Handy–Bessis bounds for a linear rotor in the potential −15 cos θ + 20 cos⁴θ, with M = 0

A linear rigid rotor at an angle θ to a field has H = J² + V, with V = −15 cos θ + 20 cos⁴θ, in units of its rotational constant. Its angular momentum about the field is M = 0, and J is not truncated. Bound the lowest level of this sector, E₀.

Bounds, including derived ones, are rounded outwards (lower ones down, upper ones up). Widths and widening factors come from the printed numbers.

Let z = cos θ, with a prime for d/dz. The lowest state has no node, so μₜ = ∫zᵗψ dz are the moments of a positive measure. For a test function h, (H − E)h = R with
  R = (z² − 1)h″ + 2zh′ + (20z⁴ − 15z − E)h.
At E = E₀, ∫Rψ dz = 0. Taking h = zᵗ gives
  20μₜ₊₄ − 15μₜ₊₁ + [t(t + 1) − E]μₜ − t(t − 1)μₜ₋₂ = 0
With μ₀ = 1, in terms of E, μ₁, μ₂ and μ₃,
  μ₄ = 0.05E + 0.75μ₁
  μ₅ = −0.1μ₁ + 0.05Eμ₁ + 0.75μ₂
  μ₆ = 0.1 − 0.3μ₂ + 0.05Eμ₂ + 0.75μ₃
  μ₇ = (3E + 69μ₁ − 48μ₃ + 4Eμ₃)/80

Their Hankel matrix must be positive, also when weighted by 1 − z². For instance,
  μ₂μ₄ − μ₃² = 0.05Eμ₂ + 0.75μ₁μ₂ − μ₃² ≥ 0
  μ₄μ₆ − μ₅² = (2E + 30μ₁ − 6Eμ₂ + E²μ₂ + 15Eμ₃ − 4μ₁² + 4Eμ₁² − E²μ₁² − 30μ₁μ₂ − 15Eμ₁μ₂ + 225μ₁μ₃ − 225μ₂²)/400 ≥ 0
Where that fails, some h has R > 0, which the integral above forbids at E₀. At E = −3.6,
  h = −z⁴ − 2z³ + z² + 2.3z + 1.17
  h′ = −4z³ − 6z² + 2z + 2.3
  h″ = −12z² − 12z + 2
  R = −20z⁸ − 40z⁷ + 20z⁶ + 61z⁵ + 29.8z⁴ − 46.2z³ − 12.9z² + 7.33z + 2.212
R is positive for −1 < z < 1, with minimum 0.065 at z ≈ 0.610. As h > 0 too, the local energy E + R/h exceeds E, and E₀ > −3.6 (Barta).
At E = −2.74,
  h = z⁸ + 3z⁷ − 6z⁵ − 6.7z⁴ − 2.4z³ + 4.71z² + 7.724z + 3.446
  h′ = 8z⁷ + 21z⁶ − 30z⁴ − 26.8z³ − 7.2z² + 9.42z + 7.724
  h″ = 56z⁶ + 126z⁵ − 120z³ − 80.4z² − 14.4z + 9.42
  R = 20z¹² + 60z¹¹ − 135z⁹ − 104.26z⁸ + 128.22z⁷ + 128.2z⁶ − 67.46z⁵ − 47.438z⁴ + 13.974z³ + 5.7054z² − 0.67824z + 0.02204
R is positive for −1 < z < 1, with minimum 0.0036 at z ≈ 0.914. Also h > 0, so E₀ > −2.74.
At E = −2,
  h = z⁴ + 0.6z³ − 0.6z² − z − 0.35
  h′ = 4z³ + 1.8z² − 1.2z − 1
  h″ = 12z² + 3.6z − 1.2
  R = 20z⁸ + 12z⁷ − 12z⁶ − 35z⁵ + 6z⁴ + 17.4z³ − 1.8z² − 2.35z + 0.5
R is positive for −1 < z < 1, with minimum 0.056 at z ≈ 0.272. Here h changes sign at z ≈ −0.528. Kept only where h < 0, so that hR < 0, the test function is a trial state of energy below E, so E₀ < −2.
At E = −2.68,
  h = −z⁸ − 10z⁷ + 17z⁵ + 16.3z⁴ + 5.3z³ − 11.5z² − 19.5z − 8.45
  h′ = −8z⁷ − 70z⁶ + 85z⁴ + 65.2z³ + 15.9z² − 23z − 19.5
  h″ = −56z⁶ − 420z⁵ + 340z³ + 195.6z² + 31.8z − 23
  R = −20z¹² − 200z¹¹ + 355z⁹ + 401.32z⁸ − 480.8z⁷ − 429z⁶ + 341.06z⁵ + 121.184z⁴ − 89.696z³ − 2.92z² + 3.69z + 0.354
R is positive for −1 < z < 1, with minimum 0.019 at z ≈ 0.401. Here h changes sign at z ≈ −0.781, so E₀ < −2.68.
The table has the best bounds found as more moments are used, each with an exactly checked h. Diagonalization guides the search for E. The interval's width is relative to the first excitation energy in this sector, E₁ − E₀ ≈ 7.96.

moments up to | matrix size | E₀ | width | seconds
z⁴ | 3 | [−6.5, 35.2] | 5.2 | 0.03
z⁶ | 4 | [−5.7, 5.2] | 1.4 | 0.04
z⁸ | 5 | [−3.4, −2.19] | 0.15 | 0.04
z¹⁰ | 6 | [−2.95, −2.43] | 0.065 | 0.04
z¹² | 7 | [−2.732, −2.690] | 0.0053 | 0.06
z¹⁴ | 8 | [−2.7180, −2.7099] | 0.0010 | 0.07
z¹⁶ | 9 | [−2.71417, −2.71348] | 8.7×10⁻⁵ | 0.08
z²⁰ | 11 | [−2.7138101, −2.7138048] | 6.7×10⁻⁷ | 0.1
z²⁴ | 13 | [−2.71380755, −2.71380752] | 3.8×10⁻⁹ | 0.2

With moments up to z¹⁰: leaving out the matrix weighted by 1 − z² widens the interval to [−2.98, −2.19], by a factor of 1.5.

E₀ is concave in the coefficient of z in V, with slope ⟨z⟩. The same method gives E₀ ≥ −3.2548609 at −16 and E₀ ≥ −2.1925952 at −14. The chords to E₀ ≤ −2.71380752 at −15 put ⟨z⟩ in [0.521, 0.542], and diagonalization gives 0.531.

Let E* be the lowest level for M = 1. With test functions (1 − z²)^(1/2) h,
  R = (z² − 1)h″ + 4zh′ + (20z⁴ − 15z + 2 − E)h
  20μₜ₊₄ − 15μₜ₊₁ + [(t + 1)(t + 2) − E]μₜ − t(t − 1)μₜ₋₂ = 0
  μ₄ = −0.1 + 0.05E + 0.75μ₁
  μ₅ = −0.3μ₁ + 0.05Eμ₁ + 0.75μ₂
  μ₆ = 0.1 − 0.6μ₂ + 0.05Eμ₂ + 0.75μ₃
At E = −0.9,
  h = z⁶ − 10z⁵ − 20z⁴ − 5z³ + 21z² + 31.3z + 15.06
  h′ = 6z⁵ − 50z⁴ − 80z³ − 15z² + 42z + 31.3
  h″ = 30z⁴ − 200z³ − 240z² − 30z + 42
  R = 20z¹⁰ − 200z⁹ − 400z⁸ − 115z⁷ + 626.9z⁶ + 497z⁵ − 271.8z⁴ − 219.5z³ + 41.4z² + 20.07z + 1.674
R is positive for −1 < z < 1, with minimum 0.010 at z ≈ 0.522. Also h > 0, so E* > −0.9.
At E = −0.2,
  h = z⁴ − 0.5z² − 0.95z − 0.36
  h′ = 4z³ − z − 0.95
  h″ = 12z² − 1
  R = 20z⁸ − 10z⁶ − 34z⁵ + 23z⁴ + 7.5z³ − 3.85z² − 0.49z + 0.208
R is positive for −1 < z < 1, with minimum 0.012 at z ≈ 0.279. Here h changes sign at z ≈ −0.442, so E* < −0.2.
Moments up to z²⁴ put E* in [−0.65050762, −0.65050761], and E* − E₀ in [2.06329990, 2.06329994].